Density-matrix bounds for HNF⁺ as the orbital space grows

The model geometry is Cs, with these bond lengths in Å: N–F 1.22; N–H 1.07. Angle: H–N–F 106°. H(M) is the Coulomb Hamiltonian of 10 electrons in the 5 highest filled orbitals of restricted Hartree–Fock/cc-pVDZ and the first M − 5 of their MP2 natural virtual orbitals, with 3 inner orbitals (3 a′) kept full. This finite model is defined by its integrals in double precision, and its lower bounds say nothing about the continuum.

Orbitals (Cs labels; main atomic weights; outer means beyond the valence shells):
1 (a′): σ(N–F, N–H); N 2s 43%, F 2p 23%, F 2s 18%
2 (a′): mixed; F 2p 58%, N 2p 31%
3 (a′): σ(N–F, N–H); F 2p 55%, N 2p 25%
4 (a″): π(N–F); F 2p 84%, N 2p 15%
5 (a′): in-plane π*(N–F); N 2p 55%, F 2p 27%
6 (a″): π*(N–F); N 2p 76%, F 2p 14%, non-valence 10%
7 (a′): σ*(N–F); N 2p 43%, F 2p 26%, non-valence 16%
8 (a′): σ*(N–H); H 1s 46%, N 2p 17%, non-valence 29%
9 (a′), 10 (a′): outer
11 (a″): outer F p

E(M) is its lowest singlet eigenvalue, in millihartree (mEh) from the Hartree–Fock determinant Φ, at −153.9410 hartree. How tight are the lower bounds at M = 6, 7, 8, 9, 10 and 11, and does a bound for one space hold in the next?

Energy bounds are rounded outwards (lower ones down, upper ones up), and the tabulated MP2, CCSD and CCSD(T) energies towards E. The gaps and percentages that follow come from the printed numbers, and are rounded up where marked ≤.

⟨H⟩ is linear in the one- and two-electron density matrices (the moments), so its minimum under conditions that every state obeys is a lower bound, here certified in interval arithmetic. The minimizing moments are called the optimum. With annihilators a, occupations n = a†a and their total N, ⟨B†B⟩ ≥ 0 for any linear combination B of monomials aa (D), a†a† (Q) or a†a (G). For aaa (T1) or a†aa (T2), the three-electron terms cancel in ⟨B†B + BB†⟩ ≥ 0. The moments are spin-invariant, and obey the sum rules ⟨X(N − 10)⟩ = ⟨XS_z⟩ = 0 for X = 1 or a†a.

The MP2 occupations of orbitals 6 to 11 are 0.043, 0.031, 0.017, 0.014, 0.0071, 0.0057. Full CI gives the trial states Ψ, which are numerically exact.
M | determinants | totally symmetric singlet functions | distinct moments | E ≤
6 | C(6,5)² = 36 | 13 | 204 | −27.5716
7 | C(7,5)² = 441 | 106 | 365 | −78.2062
8 | C(8,5)² = 3,136 | 616 | 616 | −102.622
9 | C(9,5)² = 15,876 | 2,744 | 990 | −134.01
10 | C(10,5)² = 63,504 | 9,996 | 1,526 | −151.07
11 | C(11,5)² = 213,444 | 30,744 | 2,041 | −172.33

Lower bounds, each with its gap over the correlation energy −E(M) and its seconds (– was not run):
M | DQ | DQG | DQG+T1 | DQG+T1+T2
6 | −27.5717 (≤ 0.00037%, 0.05) | −27.5717 (≤ 0.00037%, 0.09) | −27.5717 (≤ 0.00037%, 0.2) | −27.5717 (≤ 0.00037%, 0.6)
7 | −264.8 (239%, 0.1) | −81.20 (3.8%, 0.2) | −80.38 (2.8%, 0.4) | −78.3179 (0.14%, 2.6)
8 | −520 (407%, 0.3) | −114.21 (11%, 0.6) | −109.72 (6.9%, 1.1) | −102.975 (0.34%, 7.6)
9 | −979 (631%, 0.7) | −151.88 (13%, 1.3) | −142.36 (6.2%, 2.6) | –
10 | −1233 (716%, 2.2) | −174.6 (16%, 3.6) | −161.76 (7.1%, 7.3) | –
11 | −1747 (914%, 5.1) | −203.5 (18%, 6.9) | −187.38 (8.7%, 16) | –
At M = 6 there are only two holes, for which Q is exact.

At M = 7 (moments are uncertified), the DQG optimum violates T2, for example on orbitals 1 [σ(N–F, N–H)], 2 [mixed], 3 [σ(N–F, N–H)] and 7 [σ*(N–F)]. Take B₁ = a†₁↓a₇↑a₃↑, B₂ = a†₁↓a₇↑a₂↑ and B₃ = a†₁↓a₇↑a₁↑ (braces are anticommutators).
rounded mean of | Ψ | DQG
{B₁†, B₁} = (1−n₁↓)n₃↑n₇↑ + n₁↓(1−n₃↑)(1−n₇↑) = n₁↓ − n₁↓n₃↑ − n₁↓n₇↑ + n₃↑n₇↑ | 0.00124 | 0.00170
{B₂†, B₂} = (1−n₁↓)n₂↑n₇↑ + n₁↓(1−n₂↑)(1−n₇↑) | 0.00103 | 0.00156
{B₃†, B₃} = n₁↑(1−n₁↓)n₇↑ + (1−n₁↑)n₁↓(1−n₇↑) | 0.00086 | 0.00077
{B₁†, B₂} = [(1−n₁↓)n₇↑ − n₁↓(1−n₇↑)]a†₃↑a₂↑ = −(n₁↓ − n₇↑)a†₃↑a₂↑ | 0.00020 | 0.00047
{B₁†, B₃} = [(1−n₁↓)n₇↑ − n₁↓(1−n₇↑)]a†₃↑a₁↑ = −(n₁↓ − n₇↑)a†₃↑a₁↑ | −0.00064 | −0.00087
{B₂†, B₃} = [(1−n₁↓)n₇↑ − n₁↓(1−n₇↑)]a†₂↑a₁↑ = −(n₁↓ − n₇↑)a†₂↑a₁↑ | 0.00027 | 0.00074
For B = B₁ − B₂ + 2B₃, the last column gives ⟨B†B + BB†⟩ = 0.00170 + 0.00156 + 4×0.00077 − 2×0.00047 − 4×0.00087 − 4×0.00074 = −0.00104, against 0.00167 in Ψ. Alone, this 3×3 block gains next to nothing.

At M = 8, the DQG optimum violates T1, for example on orbitals 2 [mixed], 5 [in-plane π*(N–F)], 7 [σ*(N–F)] and 8 [σ*(N–H)]. Take B₁ = a₇↑a₅↑a₂↑ and B₂ = a₈↑a₅↑a₂↑.
rounded mean of | Ψ | DQG
{B₁†, B₁} = n₂↑n₅↑n₇↑ + (1−n₂↑)(1−n₅↑)(1−n₇↑) = 1 − n₂↑ − n₅↑ − n₇↑ + n₂↑n₅↑ + n₂↑n₇↑ + n₅↑n₇↑ | 0.0099 | 0.0110
{B₂†, B₂} = n₂↑n₅↑n₈↑ + (1−n₂↑)(1−n₅↑)(1−n₈↑) | 0.0024 | 0.0007
{B₁†, B₂} = [n₂↑n₅↑ − (1−n₂↑)(1−n₅↑)]a†₇↑a₈↑ = −(1 − n₂↑ − n₅↑)a†₇↑a₈↑ | 0.0031 | 0.0041
In the last column the cross term's size exceeds the Cauchy–Schwarz limit √(0.0110×0.0007) = 0.0028. For B = B₁ − 2B₂, ⟨B†B + BB†⟩ = 0.0110 + 4×0.0007 − 4×0.0041 = −0.0026, against 0.0071 in Ψ. Alone, this 2×2 block gives E ≥ −114.17, closing 0.3% of the gap.

At M = 8, the DQG optimum violates T2, for example on orbitals 3 [σ(N–F, N–H)], 5 [in-plane π*(N–F)], 7 [σ*(N–F)] and 8 [σ*(N–H)]. Take B₁ = a†₇↓a₈↑a₃↑, B₂ = a†₇↓a₈↑a₅↑ and B₃ = a†₈↓a₈↑a₅↑.
rounded mean of | Ψ | DQG
{B₁†, B₁} = n₃↑(1−n₇↓)n₈↑ + (1−n₃↑)n₇↓(1−n₈↑) = n₇↓ − n₃↑n₇↓ + n₃↑n₈↑ − n₇↓n₈↑ | 0.0082 | 0.0065
{B₂†, B₂} = n₅↑(1−n₇↓)n₈↑ + (1−n₅↑)n₇↓(1−n₈↑) | 0.0045 | 0.0019
{B₃†, B₃} = n₅↑n₈↑(1−n₈↓) + (1−n₅↑)(1−n₈↑)n₈↓ | 0.0027 | 0.0007
{B₁†, B₂} = [(1−n₇↓)n₈↑ − n₇↓(1−n₈↑)]a†₃↑a₅↑ = −(n₇↓ − n₈↑)a†₃↑a₅↑ | 0.0025 | 0.0037
{B₁†, B₃} = −[n₈↑ + (1−n₈↑)]a†₃↑a†₈↓a₇↓a₅↑ = −a†₃↑a†₈↓a₇↓a₅↑ | 0.0000 | 0.0002
{B₂†, B₃} = −[n₅↑n₈↑ − (1−n₅↑)(1−n₈↑)]a†₈↓a₇↓ = (1 − n₅↑ − n₈↑)a†₈↓a₇↓ | −0.0002 | −0.0010
For B = B₁ − 2B₂ − B₃, the last column gives ⟨B†B + BB†⟩ = 0.0065 + 4×0.0019 + 0.0007 − 4×0.0037 − 2×0.0002 − 4×0.0010 = −0.0044, against 0.0181 in Ψ. Alone, this 3×3 block gives E ≥ −114.16, closing 0.4% of the gap.

At M = 9, the DQG optimum violates T1, for example on orbitals 1, 3 [σ(N–F, N–H)], 4 [π(N–F)], 6 [π*(N–F)], 7 [σ*(N–F)] and 8 [σ*(N–H)]. Take B₁ = a₄↓a₃↑a₁↑, B₂ = a₇↑a₆↓a₁↑ and B₃ = a₈↑a₆↓a₁↑.
rounded mean of | Ψ | DQG
{B₁†, B₁} = n₁↑n₃↑n₄↓ + (1−n₁↑)(1−n₃↑)(1−n₄↓) = 1 − n₁↑ − n₃↑ − n₄↓ + n₁↑n₃↑ + n₁↑n₄↓ + n₃↑n₄↓ | 0.9642 | 0.9622
{B₂†, B₂} = n₁↑n₆↓n₇↑ + (1−n₁↑)(1−n₆↓)(1−n₇↑) | 0.0057 | 0.0042
{B₃†, B₃} = n₁↑n₆↓n₈↑ + (1−n₁↑)(1−n₆↓)(1−n₈↑) | 0.0029 | 0.0026
{B₁†, B₂} = [n₁↑ + (1−n₁↑)]a†₃↑a†₄↓a₇↑a₆↓ = a†₃↑a†₄↓a₇↑a₆↓ | −0.0441 | −0.0453
{B₁†, B₃} = [n₁↑ + (1−n₁↑)]a†₃↑a†₄↓a₈↑a₆↓ = a†₃↑a†₄↓a₈↑a₆↓ | −0.0144 | −0.0154
{B₂†, B₃} = [n₁↑n₆↓ − (1−n₁↑)(1−n₆↓)]a†₇↑a₈↑ = −(1 − n₁↑ − n₆↓)a†₇↑a₈↑ | −0.0007 | −0.0029
For B = B₁ + 11B₂ + 11B₃, the last column gives ⟨B†B + BB†⟩ = 0.9622 + 121×0.0042 + 121×0.0026 − 22×0.0453 − 22×0.0154 − 242×0.0029 = −0.2522, against 0.5484 in Ψ. Alone, this 3×3 block gives E ≥ −151.85, closing 0.2% of the gap.

The best bounds enclose the fall in E at each step. The last two columns name the first trial state that lies below the smaller space's lower bound.
step | at least | at most | undercuts DQG | undercuts DQ
6 → 7 | −27.5717 − (−78.2062) = 50.6345 | −27.5716 − (−78.3179) = 50.7463 | M = 7 | M = 7
7 → 8 | −78.3179 − (−102.622) = 24.3041 | −78.2062 − (−102.975) = 24.7688 | M = 8 | none here
8 → 9 | −102.975 − (−134.01) = 31.035 | −102.622 − (−142.36) = 39.738 | M = 9 | none here
9 → 10 | −142.36 − (−151.07) = 8.71 | −134.01 − (−161.76) = 27.75 | M = 11 | none here
10 → 11 | −161.76 − (−172.33) = 10.57 | −151.07 − (−187.38) = 36.31 | none here | none here
So a bound does not carry over: the best one for M = 6, 7, 8, 9 or 10 is provably false in the next space.

Floating-point approximations, and the side of E(M) on which the bounds put them:
M | MP2 | CCSD | CCSD(T)
6 | −19.0 above | −27.5717 undecided | −27.5717 undecided
7 | −66.0 above | −75.3 above | −77.76 above
8 | −90.6 above | −98.7 above | −102.40 above
9 | −123.2 above | −130.0 above | −133.68 above
10 | −140.4 above | −146.9 above | −150.70 above
11 | −153.8 above | −167.2 above | −171.70 above
With all 25 virtual orbitals, MP2 gives −272.2.